A donor and its image at an impenetrable interface

Let r₁ and r₂ be the distances from z = −1 and z = 1 on the axis. An electron is kept to z > 0, with ψ = 0 on the boundary and H = −½∇² − 0.8/r₁ − 1/r₂ (its own image is neglected), in effective atomic units. Enclose E, the lowest level that is odd in y, in the continuum (y, z) plane.

Bounds are rounded outwards (lower ones down, upper ones up), as are the least and greatest ratios before they are added. Gaps come from the printed numbers.

Removing the wall and merging the charges gives E ≥ −18/25. Dropping the image and moving the wall up to the nucleus instead gives E ≤ −2/25.

With ξ, η = (r₁ ± r₂)/2 and ψ = y f(ξ)g(η), 2r₁r₂(H − ε)ψ/ψ = α(ξ) + β(η), where
  αf = (1 − ξ²)f″ − 3ξf′ − (2εξ² + 3.6ξ)f,
  βg = (η² − 1)g″ + 3ηg′ + (2εη² − 0.4η)g.
For positive f and g that vanish at the wall, min α + min β ≥ 0 proves E ≥ ε, and max α + max β ≤ 0 proves E ≤ ε, since (H − ε)ψ/ψ then has one sign (Barta). Write ε = −p²/2. Put t = (ξ − 1)/(ξ + 1) in f and η = 1 − t in g, with derivatives in t from now on. The form f = e^(−pξ)(ξ + 1)^σ u(t), with σ = 1.8/p − 1.5, keeps α bounded. When a quotient's numerator and denominator are expanded in t^j(1 − t)^(n − j), it is a weighted mean of the ratios of their coefficients.

At p = 0.771:
  66049αu = −(66049t − 132098t² + 66049t³)u″ − (99073.5 − 225540.116t − 77228.5t²)u′ − (128432.579391 + 73573.5t)u,
  u = 7 + 2t,
  α = (−1097175.055737 − 320799.426782t + 7310t²)/[66049(7 + 2t)],
  with ratios −1097175.055737/462343 ≈ −2.373, −2515149.538256/1056784 ≈ −2.380, −1410664.482519/594441 ≈ −2.373.
  βg = −(2t − t²)g″ − (3 − 3t)g′ − (0.994441 − 1.588882t + 0.594441t²)g, and a finite β needs g″(1) = 0,
  g = (1 − t)(14 − 2t + t²) = 14 − 16t + 3t² − t³,
  β = (34.077826 − 5.76677t + 2.505621t² + 2.777764t³ − 0.594441t⁴)/(14 − 2t + t²),
  with ratios 34.077826/14 ≈ 2.434, 130.544534/54 ≈ 2.417, 189.672267/79 ≈ 2.401, 126.8/52 ≈ 2.438, 33/13 ≈ 2.538.
Since −2.39 + 2.40 > 0, E ≥ −0.29723.

At p = 0.762:
  32258αu = −(32258t − 64516t² + 32258t³)u″ − (48387 − 107212.384t − 39497t²)u′ − (65376.097848 + 37887t)u,
  u = 10 + 3t,
  α = (−798921.97848 − 253361.141544t + 4830t²)/[32258(10 + 3t)],
  with ratios −798921.97848/322580 ≈ −2.4767, −1851205.098504/741934 ≈ −2.4951, −1047453.120024/419354 ≈ −2.4978.
  βg = −(2t − t²)g″ − (3 − 3t)g′ − (0.980644 − 1.561288t + 0.580644t²)g,
  g = (1 − t)(56 − 7t + 2t² + t³) = 56 − 63t + 9t² − t³ − t⁴,
  β = (134.083936 + 4.296636t − 42.406368t² + 30.20644t³ + 0.4t⁴ − 0.580644t⁵)/(56 − 7t + 2t² + t³),
  with ratios 134.083936/56 ≈ 2.3944, 674.716316/273 ≈ 2.4715, 1315.619536/534 ≈ 2.4637, 1269.606512/525 ≈ 2.4183, 621.2/260 ≈ 2.3892, 126/52 ≈ 2.4231.
Since −2.476 + 2.472 < 0, E ≤ −0.29032.

Polynomials fitted to flatten α and β do better, and are checked exactly. Numerical solutions guide the fits and each ε. The ranges are taken at ε ≈ E, and gaps are relative to the free level's binding 2/9 for charge 1.
degree | range of α | range of β | lower | upper | relative gap | seconds
2 | 7.2e-5 | 0.99 | −0.328 | −0.257 | 0.32 | 0.1
3 | 3.9e-6 | 0.088 | −0.2957 | −0.2898 | 0.027 | 0.1
4 | 3.1e-7 | 0.031 | −0.2949 | −0.2928 | 0.0095 | 0.1
6 | 4.8e-9 | 0.0011 | −0.293916 | −0.293840 | 3.4e-4 | 0.1
8 | 1.4e-10 | 4.4e-5 | −0.2938808 | −0.2938778 | 1.4e-5 | 0.1
11 | 1.2e-12 | 3.1e-7 | −0.293879348 | −0.293879326 | 9.9e-8 | 0.2
α and β approach the separation constants −2.430 and 2.430 (uncertified).

Varying the nucleus's z:
nucleus's z | lower | upper
0.7 | −0.28044 | −0.28043
0.9 | −0.28940 | −0.28939
1 | −0.29388 | −0.29387
1.4 | −0.30955 | −0.30954